Weighted cluster bounds for the attractive Hubbard model on the stub chain at n = 1/2

Spin-½ electrons move on an infinite one-dimensional lattice with sites A, B and C in each cell. Each cell's bonds, with the far end's cell offset in brackets, are of two types:
  α (backbone): A–B, B–A(1), with t = 1
  β (stubs): A–C, with t = 1.5
Coordination numbers are 3 for A, 2 for B, and 1 for C.

  H = −Σ_bonds t T_ij + Σ_sites U d_i,

with T_ij = Σ_σ (c†_iσ c_jσ + h.c.), n_i = n_i↑ + n_i↓ and d_i = n_i↑ n_i↓. Here U = −6. There are n = 1/2 electrons per site, or 3/2 per cell, and e is the ground-state energy per site. How well do clusters of 2 to 8 sites, and stars, bound e from below?

Bounds are rounded outwards (lower ones down, upper ones up), and levels are rounded down unless marked “about”. Unless stated otherwise, gaps and percentages come from the printed numbers.

Single bonds. Sharing each site's terms equally among its bonds writes H − μ Σ n_i, with μ = −4.4, as a sum of two-site operators h.
  α, 2 per cell (1 = A, 2 = B): h = −T_12 − 2 d_1 − 3 d_2 + (22/15) n_1 + 2.2 n_2. Its covalent and two ionic singlets form [[11/3, −√2, −√2], [−√2, 14/15, 0], [−√2, 0, 1.4]]. With N = 0 to 4 electrons the lowest levels are 0, 11/6 − (1/30)√1021 ≥ 0.7682, 0.0217, 3 − (1/15)√229 ≥ 1.9911 and 7/3.
  β, 1 per cell (1 = A, 2 = C): h = −1.5 T_12 − 2 d_1 − 6 d_2 + (22/15) n_1 + 4.4 n_2. Its covalent and two ionic singlets form [[88/15, −1.5√2, −1.5√2], [−1.5√2, 14/15, 0], [−1.5√2, 0, 2.8]]. The levels are 0, 0.8354, −0.0897, 4.8 − (1/30)√2281 ≥ 3.2080 and 56/15.
A cell has ⟨Σ n_i⟩ = 1.5, so e ≥ [2 × (0) − 0.0897 − 4.4 × 1.5]/3 = −2.2299.

Stars. Give each site its own terms, with μ = −3.2, and half of each of its bonds. Its neighbours then enter through a single orbital 2, with hopping ½√(Σt²).
  A: Σt² = 2 × 1² + 1.5², so h = −√1.0625 T_12 − 6 d_1 + 3.2 n_1, with lowest levels 0, 1.6 − 0.15√161 ≥ −0.3033, −0.8790, 1.8 − 0.05√1209 ≥ 0.0614 and 0.4 for N = 0 to 4.
  B: Σt² = 2 × 1², so h = −√0.5 T_12 − 6 d_1 + 3.2 n_1, with lowest levels 0, 1.6 − 0.3√34 ≥ −0.1493, −0.4177, 1.8 − 0.1√246 ≥ 0.2315 and 0.4 for N = 0 to 4.
  C: Σt² = 1.5², so h = −0.75 T_12 − 6 d_1 + 3.2 n_1, with lowest levels 0, 1.6 − 0.05√1249 ≥ −0.1671, −0.4723, 1.8 − 0.05√1009 ≥ 0.2117 and 0.4 for N = 0 to 4.
So e ≥ [−0.8790 − 0.4177 − 0.4723 − 3.2 × 1.5]/3 ≥ −2.1897.

Upper bounds come from trial states. Uncorrelated sites, filled at random so as to minimize just the on-site terms, have energy −1.5. A BCS state (on-site pair amplitudes up to 0.41) gives e ≤ −1.87331. Matrix-product states of bond dimension 16, 40 and 100 give e ≤ −1.93426, −1.93452 and −1.93455. A gap is the distance from a lower bound to −1.93455, relative to the energy −1.5 + 1.93455 = 0.43455 gained over the uncorrelated sites.

Anderson's clusters. Averaging a ground state over the lattice's symmetries keeps its energy and gives equivalent terms equal means. So if a cluster operator h has the same total coefficient, for each type of term, as one cell of H − μ Σ n_i, then 3e − 1.5μ = ⟨h⟩, which is at least the lowest level λ of h over all sectors of particle number and Sᶻ. Each bound has its own best μ, and a cluster's means refer to a mixture of the lowest states of h with the right density. The table gives the lower bound on e when each total is shared equally, and when the shares are optimized. Sites are named by position, so B1 is site B of cell 1.
row | sites | shape | bonds | largest sector | equal weights | optimized | gap | seconds
(a) | A0 B0 C0 | path | 1α 1β | 9 | −2.11971 | −2.11971 | 43% | <0.1
(b) | B0 A1 B1 C1 | star | 2α 1β | 36 | −2.03493 | −2.03493 | 23% | <0.1
(c) | A0 B0 C0 A1 C1 | path | 2α 2β | 100 | −1.98788 | −1.98788 | 12% | <0.1
(d) | A0 B0 A1 B1 C1 | tree | 3α 1β | 100 | −2.13596 | −1.95650 | 5.1% | 0.2
(e) | A0 B0 C0 A1 B1 C1 | tree | 3α 2β | 400 | −2.00620 | −1.95174 | 4.0% | 0.5
(f) | A0 B0 A1 B1 C1 A2 | tree | 4α 1β | 400 | −2.14498 | −1.94888 | 3.3% | 0.3
(g) | B0 A1 B1 C1 A2 B2 C2 | tree | 4α 2β | 1225 | −1.98532 | −1.94333 | 2.0% | 0.8
(h) | A0 B0 C0 A1 B1 C1 A2 C2 | tree | 4α 3β | 4900 | −1.96740 | −1.94461 | 2.3% | 8
With equal weights (d), (e) and (f) each lose to some smaller cluster. Optimized, (d) with 5 sites beats every equal-weight row.

Number the sites as listed, from 1. Row (d) has bonds α 12 23 34, β 35. Its optimized weights, at μ = −3.79, round to
  h = −0.59 T_12 − T_23 − 0.41 T_34 − 1.5 T_35 + 0.06 d_1 − 6.06 d_3 − 5.79 d_2 − 0.21 d_4 − 6 d_5 + 0.06 n_1 + 3.73 n_3 + 3.55 n_2 + 0.24 n_4 + 3.79 n_5.
With 0, 1, 2, … electrons the lowest levels are about 0.00, −0.05, −0.187, −0.185, −0.178, 0.12, 0.19, 1.49, 1.76, 4.42, 4.74. The proved minimum gives e ≥ [−0.18746 − 3.79 × 1.5]/3 ≥ −1.95749. A separate certificate, not shown, has less rounded coefficients, and its own minimum over all particle numbers gives −1.95650.

Row (e) has bonds α 12 24 45, β 13 46. Its optimized weights, at μ = −3.79, round to
  h = −0.69 T_12 − 0.98 T_24 − 0.33 T_45 − 0.24 T_13 − 1.26 T_46 − 0.73 d_1 − 5.27 d_4 − 6.21 d_2 + 0.21 d_5 − 0.99 d_3 − 5.01 d_6 + 0.55 n_1 + 3.24 n_4 + 3.79 n_2 + 0.62 n_3 + 3.17 n_6.
The levels are about 0.00, −0.04, −0.169, −0.170, −0.173, −0.11, 0.12, 0.30, 0.53, 1.93, 2.15, 4.42, 4.74. The proved minimum gives e ≥ [−0.17259 − 3.79 × 1.5]/3 = −1.95253. A separate certificate with less rounded coefficients gives −1.95174.

Row (f) has bonds α 12 23 34 46, β 35. Its optimized weights, at μ = −3.82, round to
  h = −0.62(T_12 + T_46)/2 − 1.38(T_23 + T_34)/2 − 1.5 T_35 − 0.05(d_1 + d_6)/2 − 5.95 d_3 − 6(d_2 + d_4)/2 − 6 d_5 + 0.14(n_1 + n_6)/2 + 3.68 n_3 + 3.82(n_2 + n_4)/2 + 3.82 n_5.
The levels are about 0.00, 0.01, −0.118, −0.102, −0.116, −0.069, −0.07, 0.79, 0.91, 1.81, 1.94, 4.73, 4.92. The proved minimum gives e ≥ [−0.11789 − 3.82 × 1.5]/3 ≥ −1.94930. A separate certificate with less rounded coefficients gives −1.94888.

Row (g) has bonds α 12 23 35 56, β 24 57. In its certificate, at μ = −3.8, h is the sum over rows of the coefficient times the average of the operators.
operators | equal share | mean at equal shares (uncertified) | optimized coefficient, rounded
T_ij on α bonds, total −2:
  T_12, T_56 | 1/2 | 0.62 | −0.38
  T_23, T_35 | 1/2 | 0.69 | −1.62
d_i on B, total −6:
  d_1, d_6 | 2/3 | 0.06 | 0.13
  d_3 | 1/3 | 0.13 | −6.13
n_i on B, total 3.8:
  n_1, n_6 | 2/3 | 0.18 | 0.08
  n_3 | 1/3 | 0.40 | 3.72
The terms that leave no choice add −1.5(T_24 + T_57)/2 − 6(d_2 + d_5)/2 − 6(d_4 + d_7)/2 + 3.8(n_2 + n_5)/2 + 3.8(n_4 + n_7)/2.
The levels are about 0.00, 0.01, −0.130, −0.110, −0.130, −0.07, 0.01, 0.13, 0.24, 1.20, 1.31, 2.57, 2.74, 4.60, 4.80. The proved minimum gives e ≥ [−0.13020 − 3.8 × 1.5]/3 = −1.94340. A separate certificate with less rounded coefficients gives −1.94333. Equal weights let ⟨n_3⟩ exceed ⟨n_1⟩ by 0.22, and the optimum brings both to about 0.22.

Reweighting (g) gains 0.04199, or 83% of its gap at equal weights. By the unrounded bounds of separate runs, reweighting only n_i gives 8% of that gain, only d_i gives 5% and only T_ij gives 1%. Reweighting all but n_i gives 6%, all but d_i gives 17% and all but T_ij gives 17%.

The gap 0.00878 of (g) splits among the terms of H by the difference of their uncertified means:
term | coefficient per site | mean in the bound | in the best trial state | part of the gap
T_ij on α bonds | −2/3 | 0.53338 | 0.47638 | 0.0380
T_ij on β bonds | −0.5 | 0.84739 | 0.87721 | −0.0149
d_i on A | −2 | 0.39477 | 0.40228 | −0.0150
d_i on B | −2 | 0.06808 | 0.05534 | 0.0255
d_i on C | −2 | 0.11918 | 0.13156 | −0.0248

Result: −1.94333 ≤ e ≤ −1.93455, a gap of 2.0%. The lower bound comes from the separate certificate for row (g). The best mean-field energy found, −1.87331, is too high by 0.06124 to 0.07002.